A two-dimensional donor with Rashba and Dresselhaus couplings, in a Zeeman field

In effective atomic units, H = ½p² + 0.75σ_xp_y − 0.25σ_yp_x − ½σ_z − 1/r, with Pauli matrices σ. The Rashba and Dresselhaus constants are 0.5 and 0.25, with x along [110]. Enclose E, the lowest level with J_z = L_z + σ_z/2 ≡ −1/2 mod 2, in the 2D continuum.

Bounds, including intermediate ones, are rounded outwards (lower ones down, upper ones up), and each ε up to which W ≥ 0 is proved is rounded down. Gaps and percentages come from the printed numbers.

Without the attraction, H₀ has the lowest band ½p² − √((0.75p_y)² + (0.25p_x)² + 0.5²). At its minimum the spin makes an angle with the field whose cosine is 8/9, and the energy is E₀ = −0.75²/2 − 0.5²/1.125 = −145/288.

Absorbing the coupling into a matrix gauge field costs at most (0.0625 + 0.5625)/2, so the diamagnetic inequality gives E ≥ −2 − 0.3125 − 0.5 = −2.8125. Giving 0.365p² to the attraction puts its lowest level in this sector, n = 1/2, at −2/0.73. Then the band of H₀ − 0.365p² starts at −0.75²/0.54 − 0.27·0.5²/1.125 = −661/600. Together, E ≥ −3.842. From above, the trial function e^(−λr) with n, m, spin = 1/2, 0, ↓ has ⟨H⟩ = 0.5λ² − 2λ + 0.5, and λ = 2 gives E ≤ −1.5.

To prove E ≥ ε, show that H − ε has no negative eigenvalue. For a share t of the kinetic energy, write H − ε = [t(p² + λ²)/2 − 1/r] + W. The bracket is diagonal in the Sturmians, which are Coulomb functions with the common exponent λ and ⟨1/r⟩ = 1. Its entries are tλn − 1, with n = radial nodes + |m| + ½, so only the first few are negative. If W ≥ 0, then W ≥ WP(PWP)⁻¹PW for any projector P (Aronszajn), and with P on a few Sturmians that leaves a finite matrix. For one function φ, with w = ⟨s, Wφ⟩ on each Sturmian s, the determinant changes sign, so that one negative eigenvalue is lifted, if ⟨φ, Wφ⟩ + Σw²/(tλn − 1) < 0. Sturmians left out of a table have w = 0.

Take t = 0.62, λ = 2 and ε = −2.1. Then the band of H₀ − 0.31p² starts at −0.75²/0.76 − 0.38·0.5²/1.125 ≥ −0.82458. That is at least ε + tλ²/2 = −0.86, so W ≥ 0. For the single Sturmian φ with n, m, spin = 1/2, 0, ↓,
  Wφ = [0.38/r + 0.1 + 0.75σ_xp_y − 0.25σ_yp_x − ½σ_z]φ.
The table has each operator's element between s and φ at λ = 1. By scaling, w is their sum with the weights 0.1/2 = 0.05, 0.75, −0.25 and −0.5/2 = −0.25, plus 0.38 for s = φ.
s (n, m, spin) | overlap | σ_xp_y | σ_yp_x | σ_z | w | tλn − 1 | w²/(tλn − 1)
1/2, 0, ↓ | 1/2 | 0 | 0 | −1/2 | 0.53000 | −0.38 | −0.73921
3/2, 0, ↓ | −1/2 | 0 | 0 | 1/2 | −0.15000 | 0.86 | 0.026163
3/2, 1, ↑ | 0 | √2/4 | √2/4 | 0 | 0.17678 | 0.86 | 0.036339
3/2, −1, ↑ | 0 | −√2/4 | √2/4 | 0 | −0.35355 | 0.86 | 0.14535
The last column and ⟨φ, Wφ⟩ = 0.53000 add up to −0.0014 < 0. That lifts the bracket's only negative entry, so E ≥ −2.1.

A mixture φ = Σ c·s does better, at t = 0.65, λ = 1.8 and ε = −1.97. Then the band of H₀ − 0.325p² starts at −0.75²/0.7 − 0.35·0.5²/1.125 ≥ −0.88135. That covers ε + tλ²/2 = −0.917. With ⟨X⟩ for ⟨s, Xφ⟩ at λ = 1.8,
  w = ⟨s, Wφ⟩ = 0.63·n·c + 0.35⟨1⟩ + 0.75⟨σ_xp_y⟩ − 0.25⟨σ_yp_x⟩ − 0.5⟨σ_z⟩.
s (n, m, spin) | c | ⟨1⟩ | ⟨σ_xp_y⟩ | ⟨σ_yp_x⟩ | ⟨σ_z⟩ | w | tλn − 1 | w²/(tλn − 1)
1/2, 0, ↓ | 10 | 2.500 | −1.061 | 0.3536 | −2.500 | 4.391 | −0.415 | −46.46
3/2, 0, ↓ | 1 | −1.9444 | 0 | 0 | 1.9444 | −0.7077 | 0.755 | 0.6634
3/2, 1, ↑ | −1 | −0.83333 | 3.5355 | 3.5355 | −0.83333 | 0.9477 | 0.755 | 1.190
3/2, −1, ↑ | 2 | 1.667 | −3.536 | 3.536 | 1.667 | −1.896 | 0.755 | 4.761
5/2, 0, ↓ | 0 | −0.55556 | 1.0607 | −0.35355 | 0.55556 | 0.4117 | 1.925 | 0.088
5/2, 1, ↑ | 0 | 0.4811 | 0.6124 | 0.6124 | 0.4811 | 0.2340 | 1.925 | 0.028
5/2, −1, ↑ | 0 | −0.9623 | −0.6124 | 0.6124 | −0.9623 | −0.4681 | 1.925 | 0.11
5/2, 2, ↓ | 0 | 0 | −0.8660 | 0.8660 | 0 | −0.8660 | 1.925 | 0.3896
5/2, −2, ↓ | 0 | 0 | −1.732 | −1.732 | 0 | −0.8660 | 1.925 | 0.3896
Here Σ cw = 38.46 and the last column sums to −38.84. Their total is negative, so E ≥ −1.97.

Now P takes all Sturmians with n ≤ N. The upper bound is Rayleigh–Ritz's in the same shells, with its own λ, and both are checked in interval arithmetic.
N | functions | λ | t | lower | upper | gap/binding | seconds, given λ
1/2 | 1 | 2.1 | 0.59 | −2.09 | −1.50 | 0.41 | 0.009
3/2 | 4 | 1.9 | 0.62 | −1.956 | −1.921 | 0.024 | 0.009
5/2 | 9 | 1.9 | 0.62 | −1.94464 | −1.9426 | 0.0014 | 0.009
9/2 | 25 | 1.9 | 0.62 | −1.94429722 | −1.9442927 | 3.1e-6 | 0.01
13/2 | 49 | 1.9 | 0.62 | −1.9442965596 | −1.9442965511 | 5.9e-9 | 0.01
The binding energy obeys 1.4408243288 ≤ E₀ − E ≤ 1.4408243374, and relative gaps use its lower end. The earlier lower bounds fall short of the best upper one by 60% (diamagnetic inequality), 132% (shared kinetic energy), 11% (one-function projection) and 1.8% (mixture).

Perturbation theory from −2 adds 0.5 at first order, and −0.3125 (|m| = 1) at second order. Its total, −1.813, is above the best upper bound by 9.1% of the binding energy.

At N = 5/2 and λ = 1.9, a small t leaves more Sturmians with tλn < 1, and a large t makes W ≥ 0 fail sooner:
t | 1/(tλ) | W ≥ 0 is proved up to ε = | lower
0.06 | 8.77 | −0.617 | none found
0.2 | 2.63 | −0.891 | −1.966
0.3 | 1.75 | −1.099 | −1.9497
0.62 | 0.849 | −1.944 | −1.94464
0.81 | 0.650 | −2.985 | −2.99

The best Ritz function's moments (uncertified), with the first trial's in brackets, are ⟨1/r⟩ ≈ 3.71 (4.00), ⟨r⟩ ≈ 0.564 (0.500), ⟨σ_xp_y⟩ ≈ −0.966 (0), ⟨σ_yp_x⟩ ≈ 0.253 (0) and ⟨σ_z⟩ ≈ −0.608 (−1.00). The weights of abs(m) = 0, 1 and 2 are 0.7984, 0.1958 and 0.0054, with the rest at higher abs(m).

Other levels, bounded the same way:
sector | level | lower | upper | level − E ≥ | ≤
J_z ≡ 1/2 mod 2 | 1 | −2.7349 | −2.7348 | −0.7907 | −0.7905

The sector's lowest level of H + gσ_z is concave in g, and its slope is the mean ⟨σ_z⟩. So the chords between lower bounds at ±g and E ≤ −1.9442965511 enclose that mean.
g | lower at g | lower at −g | mean ≥ | ≤
0.1 | −2.0080765482 | −1.8870355808 | −0.638 | −0.572
0.01 | −1.9504039418 | −1.9382541226 | −0.6108 | −0.6042
0.002 | −1.9455128847 | −1.9430828325 | −0.6082 | −0.6068